The equation of state of the t–J model on a chain with four-rings and five sites per cell

Spin-½ electrons move on an infinite one-dimensional lattice with sites A, B, C, D and E in each cell, and the operators c are projected so that no site is doubly occupied. Each cell's bonds, with the far end's cell offset in brackets, are of two types:
  α: A–D, A–E, B–D, B–E
  β: C–E, C–D(1)
Coordination numbers are 2 for A, B and C, and 3 for D and E.

  H = Σ_bonds [−t T_ij + J(S_i·S_j − (1/4) n_i n_j)],

with T_ij = Σ_σ (c†_iσ c_jσ + h.c.), n_i = n_i↑ + n_i↓ and S_i the spin at i. Here t = 1 and J = 1.5. Let e(n) be the ground-state energy per site at n electrons per site. What do bounds on it prove about the chemical potential, the charge gap at n = 3/5 and phase separation?

Bounds are rounded outwards (lower ones down, upper ones up). Percentages come from the printed numbers.

Lower bounds come from Anderson's argument. In a symmetry-averaged state equivalent terms have equal means, so one cell of H − μ Σ n_i has the same mean as any cluster operator h with the same total coefficient for each type of term. That mean is at least the lowest level of h over all particle numbers. The equivalent sites are A ~ B and D ~ E. The coefficients are optimized on the sites A0 B0 C0 D0 E0, and then on A0 B0 C0 D0 E0 A1 B1 C1 D1 E1, there with T_ij and S_i·S_j allowed on further pairs, in 7 s a point. Sites are named by position, so B1 is site B of cell 1. Upper bounds are from matrix-product states of bond dimension up to 56. The gap between the two is given relative to the energy that the upper bound gains over uncorrelated sites, filled at random.

At n = 3/5, with sites numbered from 1 as listed, the coefficients on five sites, at μ = −0.7, round to
  h = −1.39(T_14 + T_24)/2 − 2.61(T_15 + T_25)/2 − 2 T_35 + 2.21(S_1·S_4 + S_2·S_4)/2 + 3.79(S_1·S_5 + S_2·S_5)/2 + 3 S_3·S_5 − 0.34(n_1 n_4 + n_2 n_4)/2 − 1.16(n_1 n_5 + n_2 n_5)/2 − 0.75 n_3 n_5 + 1.4(n_1 + n_2)/2 + 0.7 n_3 + 0.28 n_4 + 1.12 n_5.
With 0, 1, 2, … electrons the lowest levels are about 0.00, −1.94, −3.288, −3.287, −3.285, −2.71. The proved minimum gives e ≥ [−3.2876 − 0.7 × 3]/5 ≥ −1.0776. A separate certificate, not shown, has less rounded coefficients, and its own minimum over all particle numbers gives −1.0774.

The table's other lower bounds, including all those on 10 sites, come from separate certificates that are not shown. Unless stated otherwise, what follows uses the better lower bound in each row. Each certificate holds at every density, as a line of slope μ below e(n).
n | lower bound, 5 sites | lower bound, 10 sites | upper bound | uncorrelated sites | gap | the better bound's line
1/10 | −0.2450 | −0.2450 | −0.2412 | −0.0045 | 1.6% | −0.0001 − 2.449n
1/5 | −0.4899 | −0.4775 | −0.4668 | −0.0180 | 2.4% | −0.0575 − 2.1n
3/10 | −0.7039 | −0.6753 | −0.6664 | −0.0405 | 1.4% | −0.1086 − 1.889n
2/5 | −0.9133 | −0.8535 | −0.8436 | −0.0720 | 1.3% | −0.2999 − 1.384n
1/2 | −1.0007 | −0.9574 | −0.9440 | −0.1125 | 1.6% | −0.5049 − 0.905n
3/5 | −1.0774 | −1.0336 | −1.0120 | −0.1620 | 2.5% | −0.682 − 0.586n
4/5 | −1.1533 | −1.1168 | −1.1135 | −0.2880 | 0.40% | −0.8056 − 0.389n
Exactly, e(0) = 0.

Since e is convex, its slopes on either side of n lie between those of any chords to a lower and a higher density. The best chords give:
  n = 1/10: μ ≥ (−0.2450 − 0)/0.1 ≥ −2.45 and μ ≤ (−0.4668 + 0.2450)/0.1 ≤ −2.21
  n = 1/5: μ ≥ (−0.4775 + 0.2412)/0.1 ≥ −2.37 and μ ≤ (−0.6664 + 0.4775)/0.1 ≤ −1.88
  n = 3/10: μ ≥ (−0.6753 + 0.4668)/0.1 ≥ −2.09 and μ ≤ (−0.8436 + 0.6753)/0.1 ≤ −1.68
  n = 2/5: μ ≥ (−0.8535 + 0.6664)/0.1 ≥ −1.88 and μ ≤ (−0.9440 + 0.8535)/0.1 ≤ −0.90
  n = 1/2: μ ≥ (−0.9574 + 0.8436)/0.1 ≥ −1.14 and μ ≤ (−1.0120 + 0.9574)/0.1 ≤ −0.54
  n = 3/5: μ ≥ (−1.0336 + 0.9440)/0.1 ≥ −0.90 and μ ≤ (−1.1135 + 1.0336)/0.2 ≤ −0.39
  n = 4/5: μ ≥ (−1.1168 + 1.0120)/0.2 ≥ −0.53
The charge gap at n = 3/5, the jump of the slope, is at most −0.39 + 0.90 = 0.51. Chords cannot show that it is positive.

If two densities coexist, e is linear between them. That rules out these pairs, and any that enclose them:
  0 and 1/5: mixed with weights 1/2 and 1/2, they have energy at least −0.2388, but e(1/10) ≤ −0.2412;
  1/10 and 3/10: mixed with weights 1/2 and 1/2, they have energy at least −0.4602, but e(1/5) ≤ −0.4668;
  1/5 and 2/5: mixed with weights 1/2 and 1/2, they have energy at least −0.6655, but e(3/10) ≤ −0.6664;
  3/10 and 1/2: mixed with weights 1/2 and 1/2, they have energy at least −0.8164, but e(2/5) ≤ −0.8436;
  2/5 and 3/5: mixed with weights 1/2 and 1/2, they have energy at least −0.9436, but e(1/2) ≤ −0.9440;
  1/2 and 4/5: mixed with weights 2/3 and 1/3, they have energy at least −1.0106, but e(3/5) ≤ −1.0120.

At a given μ the density minimizes e − μn. A line a + sn and a trial value Φ of e − μn then require a + (s − μ)n ≤ Φ.
  At μ = −2 the state with n = 1/5 reaches −0.0668, so n ≥ (−0.0668 + 0.0001)/(−2.449 + 2) ≥ 0.14 and n ≤ (−0.0668 + 0.1086)/(−1.889 + 2) ≤ 0.38.
  At μ = −1.6 the state with n = 2/5 reaches −0.2036, so n ≥ (−0.2036 + 0.1086)/(−1.889 + 1.6) ≥ 0.32 and n ≤ (−0.2036 + 0.5049)/(−0.905 + 1.6) ≤ 0.44.
  At μ = −1.2 the state with n = 2/5 reaches −0.3636, so n ≥ (−0.3636 + 0.1086)/(−1.889 + 1.2) ≥ 0.37 and n ≤ (−0.3636 + 0.5049)/(−0.905 + 1.2) ≤ 0.48.
  At μ = −0.8 the state with n = 1/2 reaches −0.5440, so n ≥ (−0.5440 + 0.2999)/(−1.384 + 0.8) ≥ 0.41 and n ≤ (−0.5440 + 0.8056)/(−0.389 + 0.8) ≤ 0.64.